Weighted cluster bounds for the extended Hubbard model of polythiophene

An infinite chain of C4H2S units is modelled by one π orbital on each of the sites A, B, C, D (carbon); E (sulfur). Each cell's bonds, with the far end's cell offset in brackets, are of four types:
  α: A–B, C–D, with t = 2.6
  β: B–C, with t = 2.2
  γ: D–A(1), with t = 2.2
  δ: A–E, D–E, with t = 1.7
Coordination numbers are 3 for A and D, and 2 for B, C and E.

  H = Σ_bonds [−t T_ij + V q_i q_j] + Σ_sites (U/2) q_i²,

with T_ij = Σ_σ (c†_iσ c_jσ + h.c.) and q_i = n_i − Z_i. Here V = 5 and U = 11; Z = 1 on A, B, C and D; Z = 2 on E. Energies are in eV. There are n = 6/5 electrons per site, or 6 per cell, and e is the ground-state energy per site. How well do clusters of 2 to 7 sites bound e from below?

Bounds are rounded outwards (lower ones down, upper ones up), and levels are rounded down unless marked “about”. Unless stated otherwise, gaps and percentages come from the printed numbers.

Single bonds. Sharing each site's terms equally among its bonds writes H − μ Σ q_i, with μ = 9, as a sum of two-site operators h.
  α, 2 per cell (1 = A, 2 = B): h = −2.6 T_12 + 5 q_1 q_2 + (11/6) q_1² + 2.75 q_2² − 3 q_1 − 4.5 q_2. With N = 0 to 4 electrons the lowest levels are 205/12, 3.1746, −5.6410, −4.0747 and 25/12.
  β, 1 per cell (1 = B, 2 = C): h = −2.2 T_12 + 5 q_1 q_2 + 2.75(q_1² + q_2²) − 4.5(q_1 + q_2). The levels are 19.5, 5.05, −4.1571, −3.95 and 1.5.
  γ, 1 per cell (1 = D, 2 = A): h = −2.2 T_12 + 5 q_1 q_2 + (11/6)(q_1² + q_2²) − 3(q_1 + q_2). The levels are 44/3, 79/30, −2/3 − (2/15)√1114 ≥ −5.1169, −101/30 and 8/3.
  δ, 2 per cell (1 = A, 2 = E): h = −1.7 T_12 + 5 q_1 q_2 + (11/6) q_1² + 2.75 q_2² − 3 q_1 − 4.5 q_2. The levels are 209/6, 16.3018, 3.0363, −1.2426 and −7/6.
A cell has ⟨Σ q_i⟩ = 0, so e ≥ [2 × (−5.641) − 4.1571 − 5.1169 + 2 × (−1.2426)]/5 ≥ −4.6083.

Upper bounds come from trial states. Uncorrelated sites, filled at random so as to minimize just the on-site terms, have energy 0. A Hartree–Fock state (local spins up to 0.27, hardly any net spin) gives e ≤ −1.4252. Matrix-product states of bond dimension 16, 40 and 100 give e ≤ −1.6931, −1.7006 and −1.7009. A gap is the distance from a lower bound to −1.7009, relative to the energy 1.7009 gained over the uncorrelated sites.

Anderson's clusters. Averaging a ground state over the lattice's symmetries keeps its energy and gives equivalent terms equal means. The equivalent sites are A ~ D and B ~ C. So if a cluster operator h has the same total coefficient, for each type of term, as one cell of H − μ Σ q_i, then 5e = ⟨h⟩, which is at least the lowest level λ of h over all sectors of particle number and Sᶻ. Each bound has its own best μ, and a cluster's means refer to a mixture of the lowest states of h with the right density. Several clusters (I, II, …) may share h, and then their λ add. In equal sharing, each of them counts once for every symmetric copy that it has per cell. The table gives the lower bound on e when each total is shared equally, and when the shares are optimized. Sites are named by position, so B1 is site B of cell 1.
row | sites | shape | bonds | largest sector | equal weights | optimized | gap | seconds
(a) | A0 B0 C0; D0 E0 A1; C0 D0 A1 | path; path; path | 1α 1β; 1γ 1δ; 1α 1γ | 9 | −3.0731 | −2.6064 | 53% | 0.2
(b) | A0 B0 C0; D0 E0 A1; A0 D0 E0 | path; path; path | 1α 1β; 1γ 1δ; 2δ | 9 | −3.6107 | −2.8296 | 66% | 0.2
(c) | C0 D0 E0 A1; A0 B0 C0 D0; A0 B0 D0 E0 | star; path; path | 1α 1γ 1δ; 2α 1β; 1α 2δ | 36 | −2.8821 | −2.0788 | 22% | 0.5
(d) | B0 C0 D0 E0 A1; A0 B0 C0 D0 E0 | tree; 5-ring | 1α 1β 1γ 1δ; 2α 1β 2δ | 100 | −2.4153 | −2.0410 | 20% | 0.6
(e) | A0 B0 C0 D0 E0 A1 | 5-ring, one dangling site | 2α 1β 1γ 2δ | 400 | −2.0317 | −1.8254 | 7.3% | 0.4
(f) | A0 B0 C0 D0 E0 A1 B1 | 5-ring, two dangling sites | 3α 1β 1γ 2δ | 1225 | −2.0364 | −1.8212 | 7.1% | 2
(g) | D0 A1 B1 C1 D1 E1 A2 | 5-ring, two dangling sites | 2α 1β 2γ 2δ | 1225 | −2.0354 | −1.8033 | 6.0% | 0.7
With equal weights (f) and (g) each lose to some smaller cluster. Optimized, (e) with 6 sites beats every equal-weight row.

Number the sites as listed, from 1. Row (b) has bonds α 12, β 23 in I, γ 13, δ 12 in II and δ 13 23 in III. Its optimized weights, at μ = 2.02, round to
  h on I = −5.2 T_12 − 2.2 T_23 + 4.35 q_1² + 10.23 q_2² + 0.77 q_3² + 10 q_1 q_2 + 5 q_2 q_3 − 3.93 q_1 − 4.24 q_2 + 0.2 q_3.
  h on II = −2.2 T_13 − 2.06 T_12 + 6.09 q_1² + 0.43 q_3² + 1.69 q_2² + 5 q_1 q_3 + 5.12 q_1 q_2 − 0.63 q_1 + 0.1 q_3 − 0.9 q_2.
  h on III = −1.34(T_13 + T_23)/2 + 0.13(q_1² + q_2²)/2 + 3.81 q_3² + 4.88(q_1 q_3 + q_2 q_3)/2 + 0.42(q_1 + q_2)/2 − 1.12 q_3.
With 0, 1, 2, … electrons the lowest levels are about 38.32, 6.65, −9.086, −9.081, −9.082, −0.98, 22.38 on I; 30.85, 8.24, −3.37, −4.546, −4.541, −0.72, 10.99 on II; 26.95, 9.45, −0.525, −0.483, −0.524, −0.524, 0.55 on III. The proved minima give e ≥ [−9.0860 − 4.5456 − 0.5248]/5 ≥ −2.8313. A separate certificate, not shown, has less rounded coefficients, and its own minima over all particle numbers give −2.8296.

Row (e) has bonds α 12 34, β 23, γ 46, δ 15 45. Its optimized weights, at μ = 0.7, round to
  h = −1.04 T_12 − 4.16 T_34 − 2.2 T_23 − 2.2 T_46 − 0.93 T_15 − 2.47 T_45 + 0.91 q_1² + 9.41 q_4² + 0.68 q_6² + 4.54 q_2² + 6.46 q_3² + 5.5 q_5² + 2.95 q_1 q_2 + 7.05 q_3 q_4 + 5 q_2 q_3 + 5 q_4 q_6 + 2.5 q_1 q_5 + 7.5 q_4 q_5 + 0.07 q_1 − 1.04 q_4 − 0.43 q_6 − 0.53 q_2 − 0.87 q_3 − 0.7 q_5.
The levels are about 88.20, 49.15, 24.96, 10.41, −0.32, −6.24, −9.124, −9.127, −9.128, −6.45, 0.91, 15.27, 39.20. The proved minimum gives e ≥ −9.1278/5 ≥ −1.8256. A separate certificate with less rounded coefficients gives −1.8254.

Row (g) has bonds α 23 45, β 34, γ 12 57, δ 26 56. In its certificate, at μ = 1.19, h is the sum over rows of the coefficient times the average of the operators.
operators | equal share | mean at equal shares (uncertified) | optimized coefficient, rounded
q_i² on A and D, total 11:
  q_1², q_7² | 1/2 | 0.05 | 1.05
  q_2², q_5² | 1/2 | 0.44 | 9.95
q_i on A and D, total −2.38:
  q_1, q_7 | 1/2 | −0.001 | −1.03
  q_2, q_5 | 1/2 | 0.001 | −1.35
The terms that leave no choice add −5.2(T_23 + T_45)/2 − 2.2 T_34 − 2.2(T_12 + T_57)/2 − 3.4(T_26 + T_56)/2 + 11(q_3² + q_4²)/2 + 5.5 q_6² + 10(q_2 q_3 + q_4 q_5)/2 + 5 q_3 q_4 + 5(q_1 q_2 + q_5 q_7)/2 + 10(q_2 q_6 + q_5 q_6)/2 − 2.38(q_3 + q_4)/2 − 1.19 q_6.
The levels are about 91.14, 62.29, 39.54, 21.36, 8.10, −2.01, −7.21, −8.22, −9.016, −9.016, −8.69, −3.07, 5.91, 19.56, 37.24. The proved minimum gives e ≥ −9.0162/5 ≥ −1.8033. Equal weights let ⟨q_2²⟩ exceed ⟨q_1²⟩ by 0.39, and the optimum brings both to about 0.40.

Reweighting (g) gains 0.2321, or 69% of its gap at equal weights. By the unrounded bounds of separate runs, reweighting only q_i² gives over 99% of that gain and only q_i gives under 1%.

The gap 0.1024 of (g) splits among the terms of H by the difference of their uncertified means:
term | coefficient per site | mean in the bound | in the best trial state | part of the gap
T_ij on α bonds | −1.04 | 1.3587 | 1.5075 | −0.155
T_ij on β bonds | −0.44 | 1.0194 | 0.7954 | 0.099
T_ij on γ bonds | −0.44 | 0.9969 | 0.5650 | 0.190
T_ij on δ bonds | −0.68 | 0.5561 | 0.5796 | −0.016
q_i² on A and D | 2.2 | 0.3999 | 0.3669 | −0.073
q_i² on B and C | 2.2 | 0.3800 | 0.3493 | −0.068
q_i² on E | 1.1 | 0.1442 | 0.1642 | 0.022
q_i q_j on α bonds | 2 | −0.2459 | −0.2491 | −0.006
q_i q_j on β bonds | 1 | −0.1870 | −0.1340 | 0.053
q_i q_j on γ bonds | 1 | −0.1886 | −0.1066 | 0.082
q_i q_j on δ bonds | 2 | −0.0661 | −0.0791 | −0.026

Result: −1.8033 ≤ e ≤ −1.7009 eV, a gap of 6.0%. The lower bound comes from row (g), as worked above. The best mean-field energy found, −1.4252, is too high by 0.2757 to 0.3781.